Temple and Schur bounds for Fe₃ as a sulfide-bridged triangle

Site 1 is Fe²⁺ (s = 2); sites 2, 3 are Fe³⁺ (s = 5/2). H = Σ J Sᵢ·Sⱼ over 3 bonds (model values, cm⁻¹):
J = 270 on 2–3
J = 120 on 1–3
J = 70 on 1–2
Bound E(S), the lowest energy of total spin S, and find the ground state's spin.

Bounds are rounded outwards (lower ones down, upper ones up), and the terms of Schur's sum are rounded up. Errors and differences come from the printed numbers.

With S(…) summing spins, H is H₀ = 270 S₂·S₃ + 70 S₁·S(2,3) plus V = 50 S₁·S₃. If S(2,3) has spin a, H₀ has Kambe's levels ε = 100 a(a+1) + 35 S(S+1) − 2572.5. Also 50 S₁·S₃ ≥ −50×2×(5/2 + 1) = −350.

By Weyl, a sector's nth level is at least its nth ε − 350; ρ is this bound for n = 2. Its first Kambe state has ⟨H⟩ = η ≥ E, where each bond of V adds J × projection factors × the dot product of the groups it joins. V's squared elements w to other states follow from 6j symbols, and only nonzero ones are listed. Temple gives E ≥ η − Σw/(ρ − η) if η < ρ. The Schur complement gives E ≥ L if L < ρ and Σ w/(ε − 350 − L) ≤ η − L.

S = 1, 3 multiplets: a = 1 at ε = −2302.5, 2 at −1902.5, 3 at −1302.5.
  η = −2302.5 + 50×(1/2)×(−3) = −2377.5, and ρ = −2252.5.
  To a = 2 at −1902.5: w = 50²×24/5 = 12000
  Temple: E ≥ −2377.5 − 12000/125 ≥ −2473.5.
  Schur: L = −2441.2 works, as 12000/188.7 ≤ 63.594 ≤ 63.7.

S = 2, 5 multiplets: a = 0 at ε = −2362.5, 1 at −2162.5, 2 at −1762.5, 3 at −1162.5, …
  η = −2362.5 + 0 = −2362.5, and ρ = −2512.5.
  To a = 1 at −2162.5: w = 50²×35/2 = 43750
  Temple fails, as η ≥ ρ.
  Schur: L = −2659.8 works, as 43750/147.3 ≤ 297.02 ≤ 297.3.

Diagonalization certifies −2409.54 ≤ E(1) ≤ −2409.53. Errors from that upper end, relative to η − E ≈ −2377.5 + 2409.53 = 32.03, with Schur and Ritz keeping the lowest Kambe states exactly:
  Weyl: ≥ −2652.5 (759%)
  Temple: ≥ −2473.5 (200%)
  1 state: ≥ −2441.2 (98.9%), ≤ −2377.5 (100%)
  2 states: ≥ −2409.66 (0.41%), ≤ −2408.95 (1.8%)
With the true second level, about −2008.34, in place of ρ, Temple's formula would give −2377.5 − 12000/369.16 ≈ −2410.01, an error of 1.5%.

For other spins Weyl gives E(0) ≥ −2322.5 from a = 2, E(3) ≥ −2302.5 from a = 1, E(4) ≥ −1622.5 from a = 2, and no less for the rest. That leaves S = 1 and 2 open. With every sector diagonalized, E(2) ≤ −2515.54 and any other spin has E ≥ −2409.54, so 2 is lowest, by at least 106 cm⁻¹.